A sum of squares for an Anderson impurity model on a graph of five sites and six bonds

The operator cᵢσ removes an electron of spin σ, with nᵢσ = c†ᵢσcᵢσ and nᵢ = nᵢ↑ + nᵢ↓. Summing over both spins, over all sites and over the bonds 1–2, 1–3, 2–3, 2–4, 3–4, 4–5, H = −Σ t(c†ᵢσcⱼσ + h.c.) + Σ U nᵢ↑nᵢ↓ + Σ ε nᵢ. There are N particles. Enclose the lowest eigenvalue E₀ for
  t = 1; U = 4 on site 1 and 0 elsewhere; ε = −2 on site 1 and 0 elsewhere; N = 6

Bounds are rounded outwards (lower ones down, upper ones up). Unless stated otherwise, percentages come from the rounded numbers as printed.

The aim is to write the energy as a constant plus squares A†A, whose means cannot be negative. H is unchanged by complex conjugation, ↑ ↔ ↓ and the site permutation (2 3). Average the ground state over the group that these generate, and write ≃ between operators that then have equal means. Then H ≃ −4n₁↑ − 8c†₁↑c₂↑ − 4c†₂↑c₃↑ − 8c†₂↑c₄↑ − 4c†₄↑c₅↑ + 4n₁↑n₁↓. Take
  A₁ = 6c₁↑ − 4c₂↑ − 5c₃↑ + 6c₄↑ − 4c₅↑ + 2n₁↓c₁↑
    A₁†A₁ = 36n₁↑ + 16n₂↑ + 25n₃↑ + 36n₄↑ + 16n₅↑ + 28n₁↑n₁↓ − (24c†₁↑c₂↑ + 30c†₁↑c₃↑ − 36c†₁↑c₄↑ + 24c†₁↑c₅↑ − 20c†₂↑c₃↑ + 24c†₂↑c₄↑ − 16c†₂↑c₅↑ + 30c†₃↑c₄↑ − 20c†₃↑c₅↑ + 24c†₄↑c₅↑ + 8n₁↓c†₁↑c₂↑ + 10n₁↓c†₁↑c₃↑ − 12n₁↓c†₁↑c₄↑ + 8n₁↓c†₁↑c₅↑ + h.c.) ≃ 36n₁↑ + 41n₂↑ + 36n₄↑ + 16n₅↑ − 108c†₁↑c₂↑ + 72c†₁↑c₄↑ − 48c†₁↑c₅↑ + 40c†₂↑c₃↑ − 108c†₂↑c₄↑ + 72c†₂↑c₅↑ − 48c†₄↑c₅↑ + 28n₁↑n₁↓ − 36n₁↑c†₁↓c₂↓ + 24n₁↑c†₁↓c₄↓ − 16n₁↑c†₁↓c₅↓
  A₂ = 7c†₁↑ + 9c†₂↑ + 10c†₃↑ + 7c†₄↑ + c†₅↑ − n₁↓c†₁↑
    A₂†A₂ = 280 − 49n₁↑ − 13n₁↓ − 81n₂↑ − 100n₃↑ − 49n₄↑ − n₅↑ + 13n₁↑n₁↓ − (63c†₁↑c₂↑ + 70c†₁↑c₃↑ + 49c†₁↑c₄↑ + 7c†₁↑c₅↑ + 90c†₂↑c₃↑ + 63c†₂↑c₄↑ + 9c†₂↑c₅↑ + 70c†₃↑c₄↑ + 10c†₃↑c₅↑ + 7c†₄↑c₅↑ − 9n₁↓c†₁↑c₂↑ − 10n₁↓c†₁↑c₃↑ − 7n₁↓c†₁↑c₄↑ − n₁↓c†₁↑c₅↑ + h.c.) ≃ 280 − 62n₁↑ − 181n₂↑ − 49n₄↑ − n₅↑ − 266c†₁↑c₂↑ − 98c†₁↑c₄↑ − 14c†₁↑c₅↑ − 180c†₂↑c₃↑ − 266c†₂↑c₄↑ − 38c†₂↑c₅↑ − 14c†₄↑c₅↑ + 13n₁↑n₁↓ + 38n₁↑c†₁↓c₂↓ + 14n₁↑c†₁↓c₄↓ + 2n₁↑c†₁↓c₅↓
  A₃ = 7c†₁↑ − c†₄↑ − 7n₁↓c†₁↑
    A₃†A₃ = 50 − 49n₁↑ − 49n₁↓ − n₄↑ + 49n₁↑n₁↓ + (7c†₁↑c₄↑ − 7n₁↓c†₁↑c₄↑ + h.c.) ≃ 50 − 98n₁↑ − n₄↑ + 14c†₁↑c₄↑ + 49n₁↑n₁↓ − 14n₁↑c†₁↓c₄↓
  A₄ = c†₁↑ − 3c†₄↑ − 4c†₅↑
    A₄†A₄ = 26 − n₁↑ − 9n₄↑ − 16n₅↑ + (3c†₁↑c₄↑ + 4c†₁↑c₅↑ − 12c†₄↑c₅↑ + h.c.) ≃ 26 − n₁↑ − 9n₄↑ − 16n₅↑ + 6c†₁↑c₄↑ + 8c†₁↑c₅↑ − 24c†₄↑c₅↑
  A₅ = 2c†₁↑c₃↑ − 5n₁↑n₁↓
    A₅†A₅ = 4n₃↑ + 25n₁↑n₁↓ − 4n₁↑n₃↑ − (10n₁↓c†₁↑c₃↑ + h.c.) ≃ 4n₂↑ + 25n₁↑n₁↓ − 4n₁↑n₂↑ − 20n₁↑c†₁↓c₂↓
  (Σn − 6) ≃ −6 + 2n₁↑ + 4n₂↑ + 2n₄↑ + 2n₅↑, whose mean is 0
Let W = A₁†A₁ + 2A₂†A₂ + 4A₃†A₃ + 10A₄†A₄ + 2A₅†A₅ + 78(Σn − 6), and compare it with the energy term by term:
operator | coefficient in W | in 80H
c†₁↑c₂↑ | −108 + 2·(−266) = −640 | −640
c†₂↑c₃↑ | 40 + 2·(−180) = −320 | −320
c†₂↑c₄↑ | −108 + 2·(−266) = −640 | −640
c†₄↑c₅↑ | −48 + 2·(−14) + 10·(−24) = −316 | −320
n₁↑n₁↓ | 28 + 2·13 + 4·49 + 2·25 = 300 | 320
n₁↑ | 36 + 2·(−62) + 4·(−98) + 10·(−1) + 78·2 = −334 | −320
c†₁↑c₄↑ | 72 + 2·(−98) + 4·14 + 10·6 = −8 | 0
c†₁↑c₅↑ | −48 + 2·(−14) + 10·8 = 4 | 0
n₂↑ | 41 + 2·(−181) + 2·4 + 78·4 = −1 | 0
c†₂↑c₅↑ | 72 + 2·(−38) = −4 | 0
n₁↑c†₁↓c₂↓ | −36 + 2·38 + 2·(−20) = 0 | 0
n₄↑ | 36 + 2·(−49) + 4·(−1) + 10·(−9) + 78·2 = 0 | 0
n₁↑c†₁↓c₄↓ | 24 + 2·14 + 4·(−14) = −4 | 0
n₅↑ | 16 + 2·(−1) + 10·(−16) + 78·2 = 10 | 0
n₁↑c†₁↓c₅↓ | −16 + 2·2 = −12 | 0
n₁↑n₂↑ | 2·(−4) = −8 | 0
1 | 2·280 + 4·50 + 10·26 + 78·(−6) = 552 | 0
So 80H ≃ W − 552 + 14n₁↑ + n₂↑ − 10n₅↑ + 8c†₁↑c₄↑ − 4c†₁↑c₅↑ + 4c†₂↑c₅↑ − 4c†₄↑c₅↑ + 20n₁↑n₁↓ + 8n₁↑n₂↑ + 4n₁↑c†₁↓c₄↓ + 12n₁↑c†₁↓c₅↓. As ⟨W⟩ ≥ 0 and products of n's have means in [0, 1] and the other terms in [−½, ½], E₀ ≥ (−552 − 10 − 4 − 2 − 2 − 2 − 2 − 6)/80 = −29/4 = −7.25.

For an upper bound, fill the orthogonal orbitals (1, 0, 0, 1, 4), (−1, 0, 0, 1, 0) and (2, 3, 3, 2, −1) with both spins. Then γᵢⱼ = ⟨c†ᵢcⱼ⟩ for one spin is the sum of vᵢvⱼ/|v|² over the orbitals v, so γ₁₁ = γ₄₄ = 19/27, γ₂₂ = γ₃₃ = γ₂₃ = 1/3, γ₅₅ = 25/27, γ₁₂ = γ₁₃ = γ₂₄ = γ₃₄ = 2/9, γ₄₅ = 4/27. By Wick's theorem, ⟨nᵢnⱼ⟩ = γᵢᵢγⱼⱼ − γᵢⱼ², without the last term for opposite spins, so ⟨n₁↑n₁↓⟩ = 361/729. This gives −16·(2/9) − 4·(1/3) − 4·(4/27) = −148/27 from the hopping, 4·(361/729) = 1444/729 from the interaction and −4·(19/27) = −76/27 from the site terms. So ⟨H⟩ = −4604/729 ≤ −6.3155.

Hence −7.25 ≤ E₀ ≤ −6.3155, a gap of 17% of the energy that the trial state gains by hopping (5.481). Numerically (uncertified) E₀ ≈ −6.5844, so the lower bound has 71% of the slack. Of the unrounded lower bound's slack in the ground state, in shares rounded to add up, the squares in turn hold 14%, 5%, 14%, 2%, 8%, and the leftover terms 57%, on average over the degenerate ground states.